Casimir bounds for spins 1/2 on a polyhedron of 8 triangles and 6 quadrilaterals

All 12 sites have spin s = 1/2. H = Σ J Sᵢ·Sⱼ over 24 bonds:
J = 2 on 1–6, 2–5, 3–4, 7–11, 8–12, 9–10
J = 1 on the path 4–5–…–9, 1–2, 1–3, 2–3, 4–6, 4–8, 4–9, 5–7, 5–8, 6–9, 7–9, 10–11, 10–12, 11–12
Bound E₀, the lowest of its 4096 energies, by splitting H into solvable pieces.

Bounds are rounded outwards (lower ones down, upper ones up). Gaps, the slack and its shares come from the printed numbers.

If H is a sum of pieces, E₀ is at least the sum of their lowest eigenvalues. S(A) sums the spins on the sites A, so S(A)² = Σ s(s+1) + 2Σ Sᵢ·Sⱼ. Two such spins of sizes a and b, coupled to c (written a ⊗ b → c), have S(A)·S(B) = [c(c+1) − a(a+1) − b(b+1)]/2. Images are under the 12 symmetries generated by (2 3)(4 5)(7 9)(10 11), (1 2 3)(4 6 5)(7 8 9)(10 11 12) and (1 10)(2 12)(3 11)(4 7)(5 8)(6 9).

Minimizing each bond, E₀ ≥ −18×(1/2)×(1/2 + 1) − 6×2×(1/2)×(1/2 + 1) = −22.5. That would need S₄·S(3,5,6,8,9) = −5×0.75 = −3.75, below its minimum −1.75.

A star is a site with some of its neighbours. A linear program shares the couplings among stars:
  0.5 S₄·S(3,5,9) ≥ −0.5×(1/2)×(3/2 + 1) = −0.625 [12 images]
  0.5 S₁·S(2,6) ≥ −0.5×(1/2)×(1 + 1) = −0.5 [12 images]
Pairs in several pieces get their full J: 2×0.5 = 1 on 1–2, 4–5, 4–8; 4×0.5 = 2 on 1–6 (and pairs equivalent by symmetry). So E₀ ≥ −12×0.625 − 12×0.5 = −13.5. Triangles such as S(1,2,3)² gain nothing. Bicliques such as S(4,7)·S(5,6,8,9) gain nothing.

S(A)², S(B)² and S(A)·S(B) commute, so mixed pieces are solvable too, bonded or not:
  −(1/10) S(1,6)·S(2,4,5,7) + (1/10) S(1,6)² is least at 1 ⊗ 2 → 3: −(1/10)×2 + (1/10)×2 = 0 [12 images]
  (1/2) S₄·S(3,5,6,8,9) + (1/20) S(3,5,6,8,9)² is least at 1/2 ⊗ 5/2 → 2: (1/2)×(−7/4) + (1/20)×(35/4) = −7/16 [6 images]
  (18/35) S₁·S(2,3,6) + (3/35) S(2,3,6)² is least at 1/2 ⊗ 3/2 → 1: (18/35)×(−5/4) + (3/35)×(15/4) = −9/28 [6 images]
  (3/35) S₄·S(3,5,6) + (1/70) S(3,5,6)² is least at 1/2 ⊗ 3/2 → 1: (3/35)×(−5/4) + (1/70)×(15/4) = −3/56 [6 images]
  (1/2) S₁·S₆ ≥ −(1/2)×(1/2)×(1/2 + 1) = −3/8; likewise S₂·S₅, S₃·S₄, S₇·S₁₁, S₈·S₁₂ and S₉·S₁₀
  −(2/5) S₄·S₇ ≥ −(2/5)×(1/2)×(1/2) = −1/10; likewise S₅·S₉ and S₆·S₈
Pairs in several pieces get their full J: 2×18/35 + 6/35 − 2×1/10 = 1 on 1–2; 6/35 + 1/10 + 1/35 − 3×1/10 = 0 on 1–4; 18/35 + 2×1/2 + 2×1/5 + 3/35 = 2 on 1–6; 1/10 − 1/10 = 0 on 1–7; 2×1/2 + 2×1/10 + 2×3/35 + 1/35 − 4×1/10 = 1 on 4–5; 4×1/10 − 2/5 = 0 on 4–7; 2×1/2 + 2×1/10 − 2×1/10 = 1 on 4–8 (and pairs equivalent by symmetry). Subtract the squares' s(s+1) terms, (57/10)×(3/4) = 171/40. So E₀ ≥ −6×7/16 − 6×9/28 − 6×3/56 − 6×3/8 − 3×1/10 − 171/40 = −117/10.

Any state's mean energy bounds E₀ from above. A collinear state with 2, 3, 6, 7, 8, 10 down frustrates 2–3, 4–5, 4–9, 6–7, 7–8, 11–12 and gives −6×0.5 − 12×0.25 + 6×0.25 = −4.5. In a coupled state Sᵢ acts as gᵢS(A) (projection theorem), with g = 1 at first. Joining A to B adds the energy K times the product S(A)·S(B), where K = Σ J gᵢgⱼ over the bonds between them:
  Align S(1,4) to 1: g = 1/2.
  Align S(3,6) to 1: g = 1/2.
  Align S(8,10) to 1: g = 1/2.
  Align S(9,12) to 1: g = 1/2.
  S₇ with S₁₁, 1/2 ⊗ 1/2 → 0: product (0 − 0.75 − 0.75)/2 = −0.75, K = 2, energy −1.5.
  S(8,10) with S(9,12), 1 ⊗ 1 → 0: product (0 − 2 − 2)/2 = −2, K = 2×1×(1/2)×(1/2) + 2×2×(1/2)×(1/2) = 1.5, energy −3.
  S(1,4) with S(3,6), 1 ⊗ 1 → 0: product (0 − 2 − 2)/2 = −2, K = 2×1×(1/2)×(1/2) + 2×2×(1/2)×(1/2) = 1.5, energy −3.
  S₂ with S₅, 1/2 ⊗ 1/2 → 0: product (0 − 0.75 − 0.75)/2 = −0.75, K = 2, energy −1.5.
So E₀ ≤ −2×1.5 − 2×3 = −9, with S = 0.

method | certified E₀ | relative gap to −10.202
24 bonds | ≥ −22.500 | 121%
+ 180 stars | ≥ −13.500 | 32%
+ 10 triangles | ≥ −13.500 | 32%
+ 36 bicliques | ≥ −13.500 | 32%
39 pieces as above | ≥ −11.700 | 15%
SDP, ⟨O†O⟩ ≥ 0 for O linear in the spins (10 moments, <0.1 s) | ≥ −15.751 | 54%
SDP, O quadratic (160 moments, 0.1 s) | ≥ −10.241 | 0.38%
collinear | ≤ −4.500 | 56%
coupled | ≤ −9.000 | 12%
diagonalization (blocks ≤ 297, <0.1 s) | −10.203 to −10.202 | 0

Uncertified ⟨Sᵢ·Sⱼ⟩, averaged over images, in the ground state (coupled state in brackets): −0.149 (−0.167) on 1–2, −0.669 (−0.583) on 1–6, −0.144 (−0.167) on 4–5, −0.070 (0.000) on 4–8. The last split's slack, −10.202 + 11.7 = 1.498, divides among its pieces by how far their means in that state (from unrounded correlations) exceed their minima:
piece | mean | minimum | share with images
0.5 S₄·S(3,5,6,8,9) + 0.05 S(3,5,6,8,9)² | −0.354 | −0.4375 | 33%
−0.1 S(1,6)·S(2,4,5,7) + 0.1 S(1,6)² | 0.027 | 0 | 22%
0.5 S₁·S₆ | −0.334 | −0.375 | 16%
−0.4 S₄·S₇ | −0.031 | −0.1 | 14%
(18/35) S₁·S(2,3,6) + (3/35) S(2,3,6)² | −0.291 | −9/28 | 12%
(3/35) S₄·S(3,5,6) + (1/70) S(3,5,6)² | −0.0474 | −3/56 | 2%
Rounding makes the shares total 99%.

Diagonalization finds S = 0 for the ground state. It puts other total spins, led by 1, above −8.648, so at least 1.554 higher.